Bosons at fillings 1/2, 1 and 6 of the lowest Landau level, with V₀ = 1, V₂ = 0.3, V₄ = 0.5 and V₆ = 0.1

Spinless bosons on the infinite plane are confined to the lowest Landau level, with ν particles per flux quantum. A pair with relative angular momentum m costs Vₘ, with V₀ = 1, V₂ = 0.3, V₄ = 0.5 and V₆ = 0.1, and all others zero. We bound e, the least energy per particle, in this projected model.

Bounds are rounded outwards: lower ones down, and upper ones (the trial states' energies) up. Gaps and percentages come from the printed numbers.

The guiding centres Rⱼ have a structure factor s = ⟨|Σⱼ exp(ik·Rⱼ)|²⟩/N ≥ 0, averaged over angles and without the mean density's peak. Write x = k² and [f] = ∫s f exp(−x/2) dx. A particle has on average aₘ = 2ν − 2(−1)ᵐ + [Lₘ] ≥ 0 partners of relative angular momentum m, with Laguerre's Lₘ(x). The statistics make aₘ = 0 for odd m. With U = L₀ + 0.3L₂ + 0.5L₄ + 0.1L₆ = 19/10 − (16/5)x + (12/5)x² − (2/3)x³ + (1/12)x⁴ − (1/200)x⁵ + (1/7200)x⁶, e = ½ΣVₘaₘ = 1.9ν − 1.9 + [U]/2. Since s ≥ 0, any W ≤ U has [W] ≤ [U]. A certificate is a W whose moment the constraints bound from below. Interval arithmetic proves each inequality for all x > 0.

ν = 1/2.
W = 0.31L₀ − 0.43L₁ − 0.18L₃ + 0.38L₄ − 0.06L₅ + 0.07L₆ = 0.09 − 0.67x + 2.19x²/2 − 2.14x³/6 + 1.13x⁴/24 − 0.36x⁵/120 + 0.07x⁶/720 ≤ U

x | 0.5 | 1 | 2.1 | 4 | 6.7 | 10 | 14.9
U | 0.822 | 0.512 | 1.018 | 1.616 | 0.671 | 15.46 | 237
W | −0.013 | 0.203 | 1.010 | 1.483 | 0.652 | 14.28 | 235

So [W] = 2.86 − 0.18ν + 0.31a₀ + 0.38a₄ + 0.07a₆, and e ≥ −0.95 + 1.385 = 0.435.

ν = 1.
W = −0.54L₁ − 0.14L₃ + 0.42L₄ − 0.03L₅ + 0.09L₆ = −0.2 − 1.11x + 3.15x²/2 − 3.04x³/6 + 1.62x⁴/24 − 0.51x⁵/120 + 0.09x⁶/720 ≤ U

x | 0.5 | 1 | 2 | 3.8 | 6.6 | 10 | 14.1
U | 0.822 | 0.512 | 0.949 | 1.647 | 0.646 | 15.46 | 164
W | −0.420 | −0.178 | 0.779 | 1.607 | 0.603 | 14.53 | 159

So [W] = 2.44 + 0.4ν + 0.42a₄ + 0.09a₆, and e ≥ 1.42.

ν = 6.
W = −0.39L₃ + 0.09L₄ − 0.25L₅ = −0.55 + 2.06x − 3.13x²/2 + 2.53x³/6 − 1.16x⁴/24 + 0.25x⁵/120 ≤ U

x | 0.5 | 1 | 2 | 4 | 7.1 | 10 | 17.6
U | 0.822 | 0.512 | 0.949 | 1.616 | 0.901 | 15.46 | 735
W | 0.139 | 0.320 | −0.023 | −0.603 | 0.868 | 10.22 | 730

So [W] = 1.46 + 1.1ν + 0.09a₄, and e ≥ 9.5 + 4.03 = 13.53.

From above, a condensate with one vortex in each cell of area 2π has e = νΣU(G²) exp(−G²/2), over all reciprocal vectors. The triangular lattice's first shells, of six each, have G² = 4π/√3 times 1, 3 and 4, where U = 1.056, 3240 and 24790. The table sums all shells, unrounded. Laughlin's 1/p state has aₘ = 0 for m < p, so its energy is at most the largest that the constraints then allow.

State | ν = 1/2 | ν = 1 | ν = 6
triangular vortex lattice | 1.26 | 2.51 | 15.05
square vortex lattice | 1.38 | 2.76 | 16.53
Laughlin fluid | 1.54 (1/2) | – | –
domains of Laughlin's 1/2 and a vortex lattice | – | 2.87 (lattice at ν = 5/4) | –

Optimized lower bounds follow, first from the pair constraints up to a given m, and last with one group of them left out.

Constraints | ν = 1/2 | ν = 1 | ν = 6 | Time
m ≤ 6 | 0.44 | 1.47 | 13.58 | 0.04 s
m ≤ 7 | 0.44 | 1.47 | 13.58 | 0.03 s
m ≤ 11 | 0.51 | 1.66 | 14.16 | 0.05 s
m ≤ 15 | 0.52 | 1.68 | 14.17 | 0.06 s
m ≤ 19 | 0.52 | 1.68 | 14.17 | 0.08 s
m ≤ 19 without the statistics' zeros | 0 | 0 | 9.49 | –
m ≤ 19 without aₘ ≥ 0 | −0.04 | 1.21 | 13.75 | –

With gaps relative to the best trial energy:
At ν = 1/2, 0.52 ≤ e ≤ 1.26 (59%).
At ν = 1, 1.68 ≤ e ≤ 2.51 (33%).
At ν = 6, 14.17 ≤ e ≤ 15.05 (5.8%).

The first amplitudes at the relaxations' optima are uncertified, and 0 means under 0.0005.

m | 0 | 2 | 4 | 6
ν = 1/2: aₘ with pair constraints | 0 | 3.52 | 0 | 0
in the best trial state | 1.16 | 3.07 | 0 | 4.29
ν = 1: aₘ with pair constraints | 0.72 | 7.38 | 0 | 4.36
in the best trial state | 2.32 | 6.13 | 0 | 8.57
ν = 6: aₘ with pair constraints | 12.30 | 38.12 | 0 | 46.07
in the best trial state | 13.92 | 36.79 | 0 | 51.43